From DQG towards DQG+T1+T2, one inequality at a time: PbH at 3.2 Å, (5e, 5o)

The bond is stretched from 1.86 to 3.2 Å. H is the Coulomb Hamiltonian of 5 electrons in the 5 natural orbitals of a ²B₂ CASSCF/def2-SVP (core potential on Pb) solution, with 9 inner orbitals (4 a₁, 1 a₂, 2 b₁, 2 b₂) kept full. This finite model is defined by its integrals in double precision, and its lower bounds say nothing about the continuum.

Orbitals (C2v labels; main atomic weights):
1 (a₁): Pb 6sσ
2 (a₁): σ; H 1s 53%, Pb 6p 46%
3 (b₂): Pb 6pπ
4 (a₁): σ*; Pb 6p 54%, H 1s 46%
5 (b₁): Pb 6pπ

The determinant Φ with occupations |22100⟩ and unpaired spins up lies at −192.2725 hartree. E is H's lowest doublet eigenvalue, in millihartree (mEh) from there, and −E will be called the correlation energy. Starting from the DQG lower bound, how much does each short violated inequality of type T1 or T2 buy?

Energy bounds are rounded outwards (lower ones down, upper ones up). The gaps and percentages that follow come from the printed numbers, and are rounded up where marked ≤.

⟨H⟩ is linear in the one- and two-electron density matrices (the moments), so its minimum under conditions that every state obeys is a lower bound, here certified in interval arithmetic. The minimizing moments are called the optimum. With annihilators a, occupations n = a†a and their total N, ⟨B†B⟩ ≥ 0 for any linear combination B of monomials aa (D), a†a† (Q) or a†a (G). For aaa (T1) or a†aa (T2), the three-electron terms cancel in ⟨B†B + BB†⟩ ≥ 0. With S_z = S = 1/2, the sum rules are ⟨X(N↑ − 3)⟩ = ⟨X(N↓ − 2)⟩ = ⟨XS₊⟩ = 0 for X = 1 or a†a.

Full CI (18 ²B₂ functions) gives a state Ψ with the leading weights |22100⟩ 0.760, |20120⟩ 0.170, |21110⟩ 0.058, |02102⟩ 0.0087, |00122⟩ 0.0020, |01112⟩ 0.00067 and occupations 1.976, 1.597, 1.000, 0.403, 0.023. Ψ proves E ≤ −80.0549 and is numerically exact, so a lower bound's gap to that is its own slack. DQG gives E ≥ −80.860, a gap of 1.0% of the correlation energy, and DQG+T1+T2 gives E ≥ −80.0550 (≤ 0.00013%, in 0.8 s). Each step below finds a few monomials that expose a violation in the last optimum, imposes the condition on all their combinations (a small block of its matrix), and minimizes again. Progress is given as a share of the way from DQG to DQG+T1+T2. Moments are uncertified, and those of the DQG optimum include the occupations 1.974, 1.587, 1.000, 0.413, 0.027.

Step 1. The optimum violates T1 on orbitals 1 [Pb 6sσ], 4 [σ*] and 5 [Pb 6pπ]. For B = a₅↓a₄↑a₁↑ (braces are anticommutators), {B†, B} = n₁↑n₄↑n₅↓ + (1−n₁↑)(1−n₄↑)(1−n₅↓) = 1 − n₁↑ − n₄↑ − n₅↓ + n₁↑n₄↑ + n₁↑n₅↓ + n₄↑n₅↓ has the rounded mean 0.000 in Ψ, but −0.004 in that optimum. Then E ≥ −80.831, up by 0.029, and 3.6% of the way.

Step 2. The optimum violates T1 on orbitals 1 [Pb 6sσ], 2 [σ], 4 [σ*] and 5 [Pb 6pπ]. Take B₁ = a₅↓a₄↑a₁↓ and B₂ = a₅↑a₂↓a₁↓.
rounded mean of | Ψ | after step 1
{B₁†, B₁} = n₁↓n₄↑n₅↓ + (1−n₁↓)(1−n₄↑)(1−n₅↓) = 1 − n₁↓ − n₄↑ − n₅↓ + n₁↓n₄↑ + n₁↓n₅↓ + n₄↑n₅↓ | 0.000 | 0.000
{B₂†, B₂} = n₁↓n₂↓n₅↑ + (1−n₁↓)(1−n₂↓)(1−n₅↑) | 0.000 | 0.000
{B₁†, B₂} = [n₁↓ + (1−n₁↓)]a†₄↑a†₅↓a₅↑a₂↓ = a†₄↑a†₅↓a₅↑a₂↓ | 0.000 | −0.005
In the last column B₁ has a mean square of about zero, which by Cauchy–Schwarz leaves no room for such a cross term. For B = B₁ + B₂, ⟨B†B + BB†⟩ = 0.000 + 0.000 − 2×0.005 = −0.010, against 0.000 in Ψ. Then E ≥ −80.721, up by 0.110, and 17% of the way.

Step 3. The optimum violates T1 on orbitals 1 [Pb 6sσ], 2 [σ], 4 [σ*] and 5 [Pb 6pπ]. Take B₁ = a₅↑a₂↓a₁↑ and B₂ = a₅↑a₄↑a₁↓.
rounded mean of | Ψ | after step 2
{B₁†, B₁} = n₁↑n₂↓n₅↑ + (1−n₁↑)(1−n₂↓)(1−n₅↑) = 1 − n₁↑ − n₂↓ − n₅↑ + n₁↑n₂↓ + n₁↑n₅↑ + n₂↓n₅↑ | 0.000 | 0.001
{B₂†, B₂} = n₁↓n₄↑n₅↑ + (1−n₁↓)(1−n₄↑)(1−n₅↑) | 0.000 | 0.000
{B₁†, B₂} = [n₅↑ + (1−n₅↑)]a†₁↑a†₂↓a₄↑a₁↓ = a†₁↑a†₂↓a₄↑a₁↓ | 0.000 | −0.005
In the last column B₂ has a mean square of about zero, which by Cauchy–Schwarz leaves no room for such a cross term. For B = B₁ + B₂, ⟨B†B + BB†⟩ = 0.001 + 0.000 − 2×0.005 = −0.009, against 0.000 in Ψ. Then E ≥ −80.527, up by 0.194, and 41% of the way.

Step 4. The optimum violates T2 on orbitals 2 [σ], 4 [σ*] and 5 [Pb 6pπ]. Take B₁ = a†₅↑a₄↓a₄↑ and B₂ = a†₅↑a₄↑a₂↓.
rounded mean of | Ψ | after step 3
{B₁†, B₁} = n₄↑n₄↓(1−n₅↑) + (1−n₄↑)(1−n₄↓)n₅↑ = n₅↑ + n₄↑n₄↓ − n₄↑n₅↑ − n₄↓n₅↑ | 0.1795 | 0.1722
{B₂†, B₂} = n₂↓n₄↑(1−n₅↑) + (1−n₂↓)(1−n₄↑)n₅↑ | 0.0102 | 0.0084
{B₁†, B₂} = −[n₄↑(1−n₅↑) − (1−n₄↑)n₅↑]a†₄↓a₂↓ = −(n₄↑ − n₅↑)a†₄↓a₂↓ | −0.0395 | −0.0421
In the last column the cross term's size exceeds the Cauchy–Schwarz limit √(0.1722×0.0084) = 0.0380. For B = B₁ + 4B₂, ⟨B†B + BB†⟩ = 0.1722 + 16×0.0084 − 8×0.0421 = −0.0302, against 0.0267 in Ψ. Then E ≥ −80.521, up by 0.006, and 42% of the way.

Step 5. The optimum violates T2 on orbitals 1 [Pb 6sσ] and 3 [Pb 6pπ]. For B = a†₁↓a₃↓a₁↑, {B†, B} = n₁↑(1−n₁↓)n₃↓ + (1−n₁↑)n₁↓(1−n₃↓) = n₁↓ − n₁↑n₁↓ + n₁↑n₃↓ − n₁↓n₃↓ has the mean 0.0002 in Ψ, but −0.0012 in that optimum. Then E ≥ −80.513, up by 0.008, and 43% of the way.

Step 6. The optimum violates T2 on orbitals 1 [Pb 6sσ], 2 [σ] and 5 [Pb 6pπ]. Take B₁ = a†₂↓a₅↑a₁↑ and B₂ = a†₁↓a₅↑a₁↑.
rounded mean of | Ψ | after step 5
{B₁†, B₁} = n₁↑(1−n₂↓)n₅↑ + (1−n₁↑)n₂↓(1−n₅↑) = n₂↓ − n₁↑n₂↓ + n₁↑n₅↑ − n₂↓n₅↑ | 0.0002 | 0.0011
{B₂†, B₂} = n₁↑(1−n₁↓)n₅↑ + (1−n₁↑)n₁↓(1−n₅↑) | 0.0002 | 0.0005
{B₁†, B₂} = −[n₁↑n₅↑ − (1−n₁↑)(1−n₅↑)]a†₁↓a₂↓ = (1 − n₁↑ − n₅↑)a†₁↓a₂↓ | −0.0001 | −0.0021
In the last column the cross term's size exceeds the Cauchy–Schwarz limit √(0.0011×0.0005) = 0.0007. For B = B₁ + B₂, ⟨B†B + BB†⟩ = 0.0011 + 0.0005 − 2×0.0021 = −0.0026, against 0.0002 in Ψ. Then E ≥ −80.507, up by 0.006, and 44% of the way.

Step 7. The optimum violates T2 on orbitals 1 [Pb 6sσ], 2 [σ] and 4 [σ*]. Take B₁ = n₁↑a₂↓, B₂ = n₁↓a₂↓ and B₃ = a†₁↑a₄↑a₁↓.
rounded mean of | Ψ | after step 6
{B₁†, B₁} = n₁↑n₂↓ + n₁↑(1−n₂↓) = n₁↑ | 0.9883 | 0.9875
{B₂†, B₂} = n₁↓n₂↓ + n₁↓(1−n₂↓) | 0.9882 | 0.9874
{B₃†, B₃} = (1−n₁↑)n₁↓n₄↑ + n₁↑(1−n₁↓)(1−n₄↑) | 0.0002 | 0.0010
{B₁†, B₂} = n₁↑n₁↓n₂↓ + n₁↑n₁↓(1−n₂↓) = n₁↑n₁↓ | 0.9880 | 0.9872
{B₁†, B₃} = −a†₁↑a†₂↓a₁↑a†₁↑a₄↑a₁↓ = −a†₁↑a†₂↓a₄↑a₁↓ | 0.0000 | 0.0018
{B₂†, B₃} = −a†₁↑a₄↑a₁↓a†₁↓a†₂↓a₁↓ = a†₁↑a†₂↓a₄↑a₁↓ | 0.0000 | −0.0018
For B = B₁ − B₂ − B₃, the last column gives ⟨B†B + BB†⟩ = 0.9875 + 0.9874 + 0.0010 − 2×0.9872 − 2×0.0018 − 2×0.0018 = −0.0057, against 0.0007 in Ψ. Then E ≥ −80.450, up by 0.057, and 51% of the way.

Step 8. The optimum violates T1 on orbitals 3, 5 [Pb 6pπ]. For B = a₅↓a₃↓a₃↑, {B†, B} = n₃↑n₃↓n₅↓ + (1−n₃↑)(1−n₃↓)(1−n₅↓) = 1 − n₃↑ − n₃↓ − n₅↓ + n₃↑n₃↓ + n₃↑n₅↓ + n₃↓n₅↓ has the rounded mean 0.0000 in Ψ, but −0.0008 in that optimum. Then E ≥ −80.448, up by 0.002, and 51% of the way.

Some later steps, taken in the same way:
step | type | the block's lowest eigenvalue | E ≥ | of the way | gap over −E
10 | T1 | −0.00058 | −80.421 | 55% | 0.46%
15 | T1 | −0.00067 | −80.405 | 57% | 0.44%
20 | T1 | −0.00036 | −80.379 | 60% | 0.40%
30 | T1 | −0.00022 | −80.348 | 64% | 0.37%
40 | T1 | −0.00016 | −80.310 | 68% | 0.32%

At step 10, withdrawing the block of step 1, 2, 3, 4, 5, 6, 7 or 8 would cost under 0.001, 0.160, 0.001, under 0.001, under 0.001, 0.006, 0.040 or 0.003 mEh. After step 40, the whole matrices still have an eigenvalue of −0.00091 in T1 and −0.0014 in T2.